The scattering parameter of the finite-range potential (1 − r)/r^(3/2) in four dimensions, ℓ = 0, bounded by its Born series

In the continuum in four dimensions, H = −∇² + g v(r) (ħ = 1, mass ½), with v(r) = (1 − r)/r^(3/2) for r < 1 and v = 0 beyond. At zero energy and ℓ = 0 the radial function R approaches 1 − a/r². How tightly do N Born terms confine a at g = −3.9 and g = 50, and what changes with ℓ = 1?

Bounds are rounded outwards (lower ones down, upper ones up), as is the limit on the eigenvalues x, but coefficients in formulas go to the nearest. Percentages, except shares of μ, come from the printed numbers.

Expand R = Σ(−g)ⁿfₙ from the free solution f₀ = 1. Later orders are bounded and solve −fₙ₊₁″ − 3fₙ₊₁′/r = v fₙ with fₙ₊₁′(1) = −2fₙ₊₁(1). Then a = m₀g − m₁g² + m₂g³ − …, with mₙ = fₙ₊₁(1).

v f₀ = 1/r^(3/2) − 1/√r
f₁ = 2/3 − 4√r/5 + 4r^(3/2)/21
m₀ = 2/35 ≈ 0.05714286
v f₁ = 2/(3r^(3/2)) − 4/(5r) − 2/(3√r) + 104/105 − 4r/21
f₂ = 82/315 − 8√r/15 + 4r/15 + 8r^(3/2)/63 − 13r²/105 + 4r³/315
m₁ = 1/105 ≈ 0.009523810
v f₂ = 82/(315r^(3/2)) − 8/(15r) + 2/(315√r) + 208/315 − 41√r/105 − 8r/63 + 43r^(3/2)/315 − 4r^(5/2)/315
f₃ = 7906/99225 − 328√r/1575 + 8r/45 − 8r^(3/2)/6615 − 26r²/315 + 164r^(5/2)/4725 + 8r³/945 − 172r^(7/2)/24255 + 16r^(9/2)/36855
m₂ = 9316/4729725 ≈ 0.001969671
v f₃ = 7906/(99225r^(3/2)) − 328/(1575r) + 9734/(99225√r) + 6848/33075 − 82√r/315 + 44r/1225 + 86r^(3/2)/945 − 15208r²/363825 − 8r^(5/2)/945 + 21356r³/2837835 − 16r⁴/36855
f₄ = 914611/42567525 − 31624√r/496125 + 328r/4725 − 38936r^(3/2)/2083725 − 856r²/33075 + 328r^(5/2)/14175 − 44r³/18375 − 344r^(7/2)/72765 + 1901r⁴/1091475 + 32r^(9/2)/110565 − 21356r⁵/99324225 + r⁶/110565
m₃ = 217583/496621125 ≈ 0.0004381268
m₄ ≈ 0.0001003253, m₅ ≈ 0.00002326272, m₆ ≈ 5.424508×10⁻⁶

These are moments of a positive measure μ on the eigenvalues x of the Birman–Schwinger kernel K = √v (−∇²)⁻¹ √v, and a = ∫ g dμ/(1 + gx). Here Tr K = 2/3 ≈ 0.66667 and Tr K³ = 18/1225 ≈ 0.014694, which exceeds each x³, so 0 < x < 1/4. For g > −4, Jensen's inequality for dμ shows that (2g/35)/(1 + g/6) is below a for repulsion and above it for attraction. For x dμ it gives a ≤ 2g/35 − (g²/105)/(1 + 9316g/45045). For (1 − 4x)dμ, whose mean is (m₁ − 4m₂)/(m₀ − 4m₁) = 7781/90090, it gives a ≥ (858g/29483)/(1 + 7781g/90090) + (28936g/1031905)/(1 + g/4). With m₀m₂ − m₁² = 3617/165540375, m₀m₃ − m₁m₂ ≈ 6.2770×10⁻⁶ and m₁m₃ − m₂² ≈ 2.9303×10⁻⁷, the two-point Gauss rule sharpens the first formula to (2g/35 + 30539g²/4430825)/(1 + 109106g/379785 + 0.0134114g²). Decimals are shown rounded, while these formulas, the Born sums and the bounds use unrounded ones. The tables use such rules for N moments, fixing nodes at the ends of the range as needed (Radau, Lobatto), and gaps are relative to a as found by direct integration.

At g = −3.9 the sector has no bound state, since 3.9 < 4:
N | Born sum | lower | upper | gap
1 | −0.2229 | −8.92 | −0.22 | 537%
2 | −0.3677 | −6.02 | −0.63 | 333%
3 | −0.4846 | −4.55 | −0.97 | 221%
4 | −0.5859 | −4.01 | −1.41 | 161%
5 | −0.6764 | −3.27 | −1.564 | 105%
6 | −0.7583 | −2.49 | −1.6130 | 54%
7 | −0.8327 | −1.80 | −1.61875 | 11%
Direct integration (uncertified) gives −1.61969, so the four-term sum misses by 64% and the Gauss rule by 13%.

At g = 50 the series diverges, its radius being below m₀/m₁ ≈ 6.000:
N | Born sum | lower | upper | gap
1 | 2.857 | 0.211 | 2.86 | 588%
2 | −20.95 | 0.306 | 1.094 | 175%
3 | 225.3 | 0.377 | 0.758 | 85%
4 | −2513 | 0.410 | 0.593 | 41%
5 | 28840 | 0.422 | 0.497 | 17%
6 | −334600 | 0.4421 | 0.485 | 9.5%
7 | 3903000 | 0.4437 | 0.4569 | 2.9%
Direct integration (uncertified) gives 0.4505, so the upper bound has 78% of the slack at N = 4. The hard sphere's a ≤ 1 beats the upper bound up to N = 2.

With ℓ = 1, R approaches r − a/r³, R/r = Σ(−g)ⁿfₙ, f₀ = 1 and −fₙ₊₁″ − 5fₙ₊₁′/r = v fₙ with fₙ₊₁′(1) = −4fₙ₊₁(1):
v f₀ = 1/r^(3/2) − 1/√r
f₁ = 1/3 − 4√r/9 + 4r^(3/2)/33
m₀ = 1/99 ≈ 0.01010101
v f₁ = 1/(3r^(3/2)) − 4/(9r) − 1/(3√r) + 56/99 − 4r/33
f₂ = 2/33 − 4√r/27 + 4r/45 + 4r^(3/2)/99 − 14r²/297 + 4r³/693
m₁ = 4/10395 ≈ 0.0003848004
v f₂ = 2/(33r^(3/2)) − 4/(27r) + 14/(495√r) + 56/297 − 202√r/1485 − 4r/99 + 10r^(3/2)/189 − 4r^(5/2)/693
f₃ = 8773/1091475 − 8√r/297 + 4r/135 − 56r^(3/2)/16335 − 14r²/891 + 808r^(5/2)/96525 + 4r³/2079 − 8r^(7/2)/3969 + 16r^(9/2)/106029
m₂ = 521/25270245 ≈ 0.00002061713
m₃ = 1739/1364593230
Now Tr K = 1/3 ≈ 0.33333 and Tr K² = 1/99 ≈ 0.010101, so 0 < x < 1/9.9. For g > −9.9, 0.00879101g/(1 + 4151g/144534) + 0.00131000g/(1 + 10g/99) ≤ a ≤ g/99 − (4g²/10395)/(1 + 521g/9724). At g = −3.9 that is −0.04704 ≤ a ≤ −0.046792, around the integrated −0.0468692, a gap of 0.53% instead of 221%. The Gauss rule (g/99 + 0.000444154g²)/(1 + 23353g/284562 + 0.00108525g²) gives a ≤ −0.0468640. Numerically, the largest x is 1/13.73 instead of 1/4.267, and its share of μ 26% instead of 57%.